Is there a gap in a qubit chain with the move 0011 ↔ 0110?

Each site of an infinite chain has the states |0⟩, |1⟩, and H = Σhᵢ, where hᵢ acts on 4 consecutive sites as P₁ + (1/2)P₂, with orthogonal projectors on
P₁: 2|0011⟩ − 3|0110⟩
P₂: the span of |0001⟩, |0100⟩, |1010⟩
Bound Δ, the infimum of the positive spectrum over all finite defects and domain walls between zero-energy states.

All bounds are rounded outwards (lower ones down, upper ones up). The percentage width comes from the printed bounds.

The moves conserve the count N(1). Up to period 3, the repeating patterns on which no term acts are 0 and 1.

Upper bounds. H maps a finite defect in such patterns only to other shapes and positions of it, and any positive level among these is at least Δ. A search of hundreds of defects for low levels gave these examples:
- …111 00111 000… and …111 01101 000… form a closed class, which stays in place. On it 13H = [[4,−6], [−6,22]]. Here the lowest level is (13 − 3√13)/13 ≤ 0.1680.
- …111 001110 111… and …111 011010 111… form a closed class, which stays in place. On it 26H = [[8,−12], [−12,31]]. Here the lowest level is (39 − √1105)/52 ≤ 0.1108.
- …111 000 111…, …111 00110 111…, …111 01100 111…, …111 0110110 111… and …111 0011110 111… form a closed class, which stays in place. On it 26H = [[21,−12,0,0,0], [−12,26,−12,0,0], [0,−12,26,−12,0], [0,0,−12,36,−12], [0,0,0,−12,8]]. Here the lowest level is at most 0.0803289.

On 5 sites, h₁+h₂ splits the strings on which it acts into connected classes:
00001 (and 8 more with this spectrum): 1/2
00011 00110 01100: [[21,−12,0], [−12,26,−12], [0,−12,18]]/26, characteristic polynomial 338x³ − 845x² + 552x − 81, eigenvalues 0.207, 0.752, 1.54
00111 01101 (and 1 more with this spectrum): [[4,−6], [−6,9]]/13, eigenvalues 0, 1
10100: 1

On 7 sites, h₁+h₂+h₃+h₄ has these lowest classes:
0000011 0000110 0001100 0011000 0110000: [[21,−12,0,0,0], [−12,39,−12,0,0], [0,−12,39,−12,0], [0,0,−12,26,−12], [0,0,0,−12,18]]/26, eigenvalues 0.273, 0.537, 1.02, 1.52, …
0001111 0011011 0011110 0110011 0110110: [[21,−12,0,0,0], [−12,26,0,−12,0], [0,0,8,0,−12], [0,−12,0,26,−12], [0,0,−12,−12,36]]/26, eigenvalues 0.0803, 0.292, 0.799, 1.44, …
0011100 0110100: [[4,−6], [−6,22]]/13, characteristic polynomial 13x² − 26x + 4, eigenvalues (13 − 3√13)/13, (13 + 3√13)/13
0011101 0110101 (and 1 more with this spectrum): [[8,−12], [−12,31]]/26, characteristic polynomial 26x² − 39x + 4, eigenvalues (39 − √1105)/52, (39 + √1105)/52
1000011 1000110 1001100 1011000: [[21,−12,0,0], [−12,39,−12,0], [0,−12,26,−12], [0,0,−12,18]]/26, characteristic polynomial 676x⁴ − 2704x³ + 3495x² − 1674x + 243, eigenvalues 0.259, 0.598, 1.19, 1.96
1000111 1001101 1011001 (and 1 more with this spectrum): [[21,−12,0], [−12,26,−12], [0,−12,18]]/26, characteristic polynomial 338x³ − 845x² + 552x − 81, eigenvalues 0.207, 0.752, 1.54

Lower bounds. Let εₘ be the least nonzero level of m consecutive terms with open ends. Terms more than 3 apart commute, so their products are ≥ 0, and ‖h‖ ≤ 1. Squaring the block and adding its translates, as Knabe did, then gives Δ ≥ (mεₘ − 3²)/(m − 3), which no length below makes positive. More flexibly, a semidefinite program makes Σᵢⱼhᵢhⱼ/(m − |i − j|) − γΣhᵢ/m + Y⊗1 − 1⊗Y ≥ 0 on the block, where Y acts on the excited states of m − 1 terms, within each class of strings that they connect. Over all translates Y cancels and only distant products are missing, so H² ≥ γH and Δ ≥ γ.
m | largest matrix | εₘ ≥ | in the class of | unknowns in Y | γ | seconds
4 | 5 | 0.0803 | 0001111 | 54 | fails (≈ −0.78) | 0.05
5 | 9 | 0.0803 | 00011111 | 143 | fails (≈ −0.66) | 0.1
6 | 14 | 0.0803 | 000111111 | 357 | fails (≈ −0.66) | 0.2
7 | 20 | 0.0803 | 0001111111 | 871 | 0.0676 | 2
8 | 28 | 0.0803 | 00011111110 | 2127 | 0.0803288 | 6
9 | 48 | 0.0803 | 000111111100 | – | not run | 0.5

What mattered at m = 7. Each version of that inequality is limited by a worst block state (uncertified), whose products at distance 0, 1, … add up to about the best γ, in units of its energy. With Y = 0 it has 12.5, 13.4, 13.4, 25.0, 12.5, 11.6, 11.6% of its energy on successive terms (averaged over degenerate states), whereas Y forces equal shares.
version | % of its energy in the leading parts of h | products by distance | γ
Y = 0 | P₁: 99, P₂: 1 | 0.997, −0.099, ≈0, −1.393, ≈0, ≈0, ≈0 | none
no products beyond distance 3 | P₁: 97, P₂: 3 | 0.983, −0.325, 0.006, −0.700 | none
full | P₁: 93, P₂: 7 | 0.9627, −0.2585, 0.0034, −0.6572, 0.0157, 0.0002, 0.0013 | 0.0676

So 0.0803288 ≤ Δ ≤ 0.0803289, a width of under 0.001% of the upper bound.